Relaxation rate of a birth–death process with stimulated and spontaneous emission

A count n = 0, 1, 2, … rises by one at rate b(n) = 4(n + 1) (stimulated and spontaneous emission) and falls by one at rate d(n) = n(n − 1) + 12n²/(n² + 9) (pairwise competition + sigmoidal predation). Bound the generator's gap Δ, with no cut-off on n.

Bounds are rounded outwards (lower ones down, upper ones up), and the constant B in Hardy's inequality is rounded up. Percentages come from the printed bounds.

For any observable f, the differences f(n+1) − f(n) decay under a tridiagonal matrix whose row n is −d(n), a(n) = b(n) + d(n+1), −b(n+1). Constants drop out, so its lowest level is Δ. A positive trial vector with successive ratios v(n) gives Chen's Barta-type bound Δ ≥ inf κ(n), κ = a(n) − d(n)/v(n−1) − b(n+1)v(n).
With v = 1, κ = (2n⁵ + 30n³ − 40n² + 324n − 252)/[(n² + 9)(n² + 2n + 10)], and runs −2.8, 32/65, 30/13, 3.68, 5.14, 576/85, …. Its least value is at n = 0, and gives no bound.

From π(n+1)/π(n) = b(n)/d(n+1), the equilibrium π runs 0.043, 0.143, 0.201, 0.201, 0.163, 0.113, 0.069, 0.037, 0.018, 0.0077, 0.0031, …, with median 3. Hardy's inequality gives Δ ≥ 1/(4B), where B is the largest product of a tail's probability and the resistance Σ1/(πb) between it and the median. From the unrounded π, the largest on each side are 0.0429 × 7.12 for n ≤ 0 and 0.249 × 0.617 for n ≥ 5. So Δ ≥ 1/(4 × 0.306) ≥ 0.816.

To force κ ≥ x, take p(n) = b(n+1)v(n) from the pivots p(n) = a(n) − x − b(n)d(n)/p(n−1). Long values of b, d and a are shown to five digits, but used unrounded:
n | b | d | a | p at x = 2.99, rounded down | at 3, up
0 | 4 | 0 | 5.2 | 2.21 | 2.2
1 | 8 | 1.2 | 178/13 | 6.358 | 6.329
2 | 12 | 74/13 | 24 | 10.26 | 10.21
3 | 16 | 12 | 35.68 | 13.97 | 13.88
4 | 20 | 19.68 | 830/17 | 17.65 | 17.47
5 | 24 | 490/17 | 63.6 | 21.41 | 21.01
6 | 28 | 39.6 | 2324/29 | 25.35 | 24.37
7 | 32 | 1512/29 | 7192/73 | 29.71 | 27.06
8 | 36 | 4856/73 | 118.8 | 35.2 | 27.31
9 | 40 | 82.8 | 141.01 | 43.92 | 16.74
10 | 44 | 101.01 | 10736/65 | 60.98 | −103.3
11 | 48 | 7876/65 | 3252/17 | – | –
As p(10) ≥ b(11), continue with v = 1. Then κ(11 + j) − 2.99 ≥ (200j⁵ + 10701j⁴ + 231246j³ + 2514511j² + 13735086j + 30103290)/[100(j² + 24j + 153)(j² + 22j + 130)] ≥ 0, so Δ ≥ 2.99. The pivot −103.3 shows that a finite block has a level at or below 3, so Δ ≤ 3.

The same two tests, with x optimized:
pivots kept | tail v | Δ ≥ | Δ ≤ | width over the best upper bound | seconds
2 | 1 | none | 4.19 | – | 0.1
4 | 1 | 2.02 | 3.47 | 48% | 0.2
6 | 1 | 2.80 | 3.16 | 12% | 0.2
9 | 1 | 2.9865 | 3.012 | 0.85% | 0.2
11 | 1 | 2.99379 | 2.9969 | 0.10% | 0.1
13 | 1 | 2.99447 | 2.99475 | 0.0094% | 0.1
15 | 1 | 2.99452 | 2.99455 | 0.0010% | 0.2

So 2.99452 ≤ Δ ≤ 2.99455, a width of 0.0010% of the upper bound. Hardy reaches 27% of that bound. The test function n has ⟨b⟩/Var n ≈ 17.2/3.88, about 1.48 times that bound (uncertified).